Ranking five arrangements of two electrons on five charges 3/2 at R = 1.5 bohr

Two electrons move in the continuum around fixed charges Z = 3/2, 3/2, 3/2, 3/2 and 3/2. In atomic units Ĥ is the sum of h = −∇²/2 − ΣZ/r for each electron and the Coulomb energies among the electrons and among the centres. With R = 1.5, the shapes are:
(a) X(1), X(2), X(3), X(4) and X(5) lie on a line in that order, with spacing R (D∞h)
(b) X(1) and X(2) are the poles of a trigonal bipyramid with every edge R, and X(3), X(4) and X(5) go round its equator (D3h)
(c) X(2), X(3), X(4) and X(5) go round a square, at a distance R from X(1) at its centre (D4h, in the xy plane, with X(2) at (1.50, 0, 0))
(d) X(1), X(2), X(3), X(4) and X(5) go round a regular pentagon of side R (D5h)
(e) X(2), X(3), X(4) and X(5) form a regular tetrahedron, at a distance R from X(1) at its centre (Td)
How are their lowest singlets and triplets ordered?

Bounds are rounded outwards (lower ones down, upper ones up). Widths come from the printed bounds.

Each shape's own Coulomb energy, and certified bounds on its lowest one-electron levels, are:

shape | centres' energy | lower bounds on the levels of h
(a) | 4·(9/4)/1.5 + 3·(9/4)/3 + 2·(9/4)/4.5 + (9/4)/6 = 9.625 | 1σg −4.288, 1σu −3.885, 2σg −3.436
(b) | 9·(9/4)/1.5 + (9/4)/2.449 ≈ 14.419 | 1a₁′ −5.899, 1a₂″ −4.566, 1e′ −4.362
(c) | 4·(9/4)/1.5 + 4·(9/4)/2.121 + 2·(9/4)/3 ≈ 11.743 | 1a₁g −5.142, 1eu −4.028, 1b₁g −3.466
(d) | 5·(9/4)/1.5 + 5·(9/4)/2.427 ≈ 12.135 | 1a₁′ −5.010, 1e₁′ −4.282, 1e₂′ −3.313
(e) | 4·(9/4)/1.5 + 6·(9/4)/2.4495 ≈ 11.511 | 1a₁ −5.114, 1t₂ −3.855, 2a₁ −3.210

The electrons' repulsion is positive, so filling those levels gives a lower bound, called bare. Bazley's bound restores part of the repulsion, by the Cauchy–Schwarz inequality 1/r₁₂ ≥ (Q r₁₂ Q)⁻¹ on a set Q of orbital pairs. Correlated Gaussians give the upper bound. If that lies below Bazley's bound ρ on the next level of the same symmetry (or a later one, if several are treated together), their residual, weighted by the inverse kinetic energy, gives a third lower bound (Temple and Lehmann). The lowest singlet has no node and so is totally symmetric, while for other spins the lower bounds are taken over every symmetry and Gaussians are tried in the likeliest. The leading configurations' weights are uncertified. Energies below include the centres' own, unrounded. Each enclosure's width is divided by the difference between the table's highest and lowest upper bounds, and braces group overlapping enclosures.

singlet | lowest found | bare | Bazley | best enclosure | width
(a) | ¹Σg⁺ (1σg)² 84% | 1.049 | 1.704 | [1.731271, 1.731377] | 0.0059%
(b) | ¹A₁′ (1a₁′)² 98% | 2.620 | 3.498 | [3.5393896, 3.5394188] | 0.0016%
(c) | ¹A₁g (1a₁g)² 95% | 1.458 | 2.308 | [2.3535568, 2.3535896] | 0.0018%
(d) | ¹A₁′ (1a₁′)² 96% | 2.115 | 2.811 | [2.8308218, 2.8308331] | 0.00062%
(e) | ¹A₁ (1a₁)² 96% | 1.283 | 2.154 | [2.196808, 2.196956] | 0.0082%

So (a) < (e) < (c) < (d) < (b), with (a) the lowest of these by at least 0.465431. Of 10 comparisons with the upper bounds, the bare bounds settle 4, Bazley's 10 and the best 10. Without the centres' energy the order is (b) < (c) < (e) < (d) < (a).

triplet | lowest found | bare | Bazley | best enclosure | width
(a) | ³Σu⁺ 1σg 1σu 97% | 1.452 | 1.858 | [1.8694584, 1.8695081] | 0.0018%
(b) | ³A₂″ 1a₁′ 1a₂″ 99% | 3.953 | 4.558 | [4.5744095, 4.5744329] | 0.00087%
(c) | ³Eu 1a₁g 1eu 99% | 2.572 | 3.120 | [3.134357, 3.134510] | 0.0057%
(d) | ³E₁′ 1a₁′ 1e₁′ 99% | 2.843 | 3.351 | [3.3576216, 3.3576510] | 0.0011%
(e) | ³T₂ 1a₁ 1t₂ 99% | 2.542 | 3.104 | [3.114119, 3.114230] | 0.0041%

So (a) < (e) < (c) < (d) < (b), with (a) the lowest of these by at least 1.2446109. Of 10 comparisons with the upper bounds, the bare bounds settle 7, Bazley's 10 and the best 10. Without the centres' energy the order is (b) < (d) < (c) < (e) < (a).